A four-state model of the dipole moment μ_z of TeO₂, bounded by hand

TeO₂ lies in the yz plane, with z pointing from Te along the bisector of its two equal bonds. It has Te–O = 1.83 Å and ∠OTeO = 112°. Take the Coulomb Hamiltonian Ĥ of 8 electrons (32 more are frozen) in 8 orbitals: 3b₁² 6b₂² 9a₁² 2a₂² of Hartree–Fock (RHF) in def2-TZVP (whose core potential replaces a further 28 electrons, not counted in the labels), and the span of their 4 most occupied MP2 natural virtuals. A is the dipole moment μ_z, Σqz over all charges q, about the centre of nuclear charge (in D).

Keep only the RHF determinant Φ and the normalized parts 6b₂ 2a₂ → 4b₁ 10a₁ of ĤΦ, 3b₁ → 4b₁ of AΦ and 2a₂² → 4b₁² of ĤΦ. In that order, rounding defines a finite model. With rows separated by semicolons, the energy above Φ's, in 0.01 Eh, is
H = [0, 18, 0, 12; 18, 100, 14, 17; 0, 14, 42, 20; 12, 17, 20, 58],
and A = −4.914 + 0.1B, with
B = [0, 0, 28, 0; 0, 28, 0, 0; 28, 0, 11, 0; 0, 0, 0, 47].
Enclose ⟨B⟩ in the lowest eigenvector ψ of H, whose eigenvalue is E₀. Bounds are rounded outwards.

The bounds on s² and 2sΔ, and the second proof's energy U, are rounded up before they are used. Widths and the percentage come from the printed numbers.

Without its first row and column, H has Gershgorin discs that start at 100 − 14 − 17 = 69, 42 − 14 − 20 = 8 and 58 − 17 − 20 = 21. By interlacing, its second eigenvalue is at least β = 8. The discs of B give −28 ≤ B ≤ 47. A trial vector with mean energy U and variance σ² is within an angle of ψ whose sine s obeys s² ≤ σ²/(σ² + (β − U)²). If B has mean b and variance Δ² in it, splitting ψ along and across it gives b − 2sΔ − s²(b + 28) ≤ ⟨B⟩ ≤ b + 2sΔ + s²(47 − b).

Φ itself has U = b = 0, σ² = 18² + 12² = 468 and Δ² = 28² = 784. So s² ≤ 468/(468 + 8²) ≈ 0.880, 2sΔ ≤ 52.6, and ⟨B⟩ lies in [−78, 94].

First-order perturbation theory gives (1, −18/100, 0/42, −12/58), and 20 times that rounds to v = (20, −4, 0, −4). Then v·v = 432, Hv = (−120, −108, −136, −60) and Bv = (0, −112, 560, −188), so U = −1728/432 ≈ −4.0000, σ² = 48160/432 − U² ≈ 95.481, b = 1200/432 ≈ 2.778 and Δ² = 361488/432 − b² ≈ 829.1. So s² ≤ 95.481/(95.481 + 12²) ≈ 0.399, 2sΔ ≤ 36.4, and ⟨B⟩ lies in [−46, 57].

Correcting each entry but the first by its residual over H_ii − U gives (20, −4 + 124/104, 136/46, −4 + 76/62), and 5 times that rounds to v = (100, −14, 15, −14). Then v·v = 10617, Hv = (−420, 372, 154, 450) and Bv = (420, −392, 2965, −658), so U = −51198/10617 ≈ −4.8223, σ² = 541000/10617 − U² ≈ 27.702, b = 101175/10617 ≈ 9.530 and Δ² = 9554253/10617 − b² ≈ 809.1. So s² ≤ 27.702/(27.702 + 12.822²) ≈ 0.145, 2sΔ ≤ 21.7, and ⟨B⟩ lies in [−18, 37].

A second proof needs no gap. If H + λB − L is positive, its mean in ψ gives λ⟨B⟩ ≥ L − E₀ ≥ L − U, with U = −4.822 from the last v. Each L is just under the lowest eigenvalue of H + λB, found numerically, at the best of 12 round λ of each sign. For λ = 0.1 and L = −4.426 that matrix is [4.426, 18, 2.8, 12; 18, 107.226, 14, 17; 2.8, 14, 47.526, 20; 12, 17, 20, 67.126]. Eliminating from the last row up, exactly but shown rounded, leaves [2.2808, 14.9609, −0.7754; 14.9609, 102.9207, 8.9349; −0.7754, 8.9349, 41.5671], then [2.2663, 15.1276; 15.1276, 101.0001], and finally 2.2663 − 15.1276²/101.0001 ≈ 0.0005. All pivots are positive, so ⟨B⟩ ≥ (−4.426 + 4.822)/0.1 = 3.96.

For λ = −0.1 and L = −6.211 that matrix is [6.211, 18, −2.8, 12; 18, 103.411, 14, 17; −2.8, 14, 47.111, 20; 12, 17, 20, 59.511]. Eliminating from the last row up, exactly but shown rounded, leaves [3.7913, 14.5721, −6.8329; 14.5721, 98.5548, 8.2868; −6.8329, 8.2868, 40.3896], then [2.6353, 15.974; 15.974, 96.8545], and finally 2.6353 − 15.974²/96.8545 ≈ 0.0008. All pivots are positive, so ⟨B⟩ ≤ (−6.211 + 4.822)/(−0.1) = 13.89.

The second proof's interval is 5.5 times narrower than the first proof's best. Together they put ⟨B⟩ in [3.96, 13.89], and this model's ⟨A⟩ in [−4.518, −3.525] D. Diagonalization (uncertified) gives E₀ = −5.094, a second eigenvalue of 29.9 against β = 8, and ⟨B⟩ = 8.944, of whose size the width is 111%. With all ¹A₁ states of these orbitals, ⟨A⟩ would be −4.29; the bounds cover neither the truncation nor the rounding.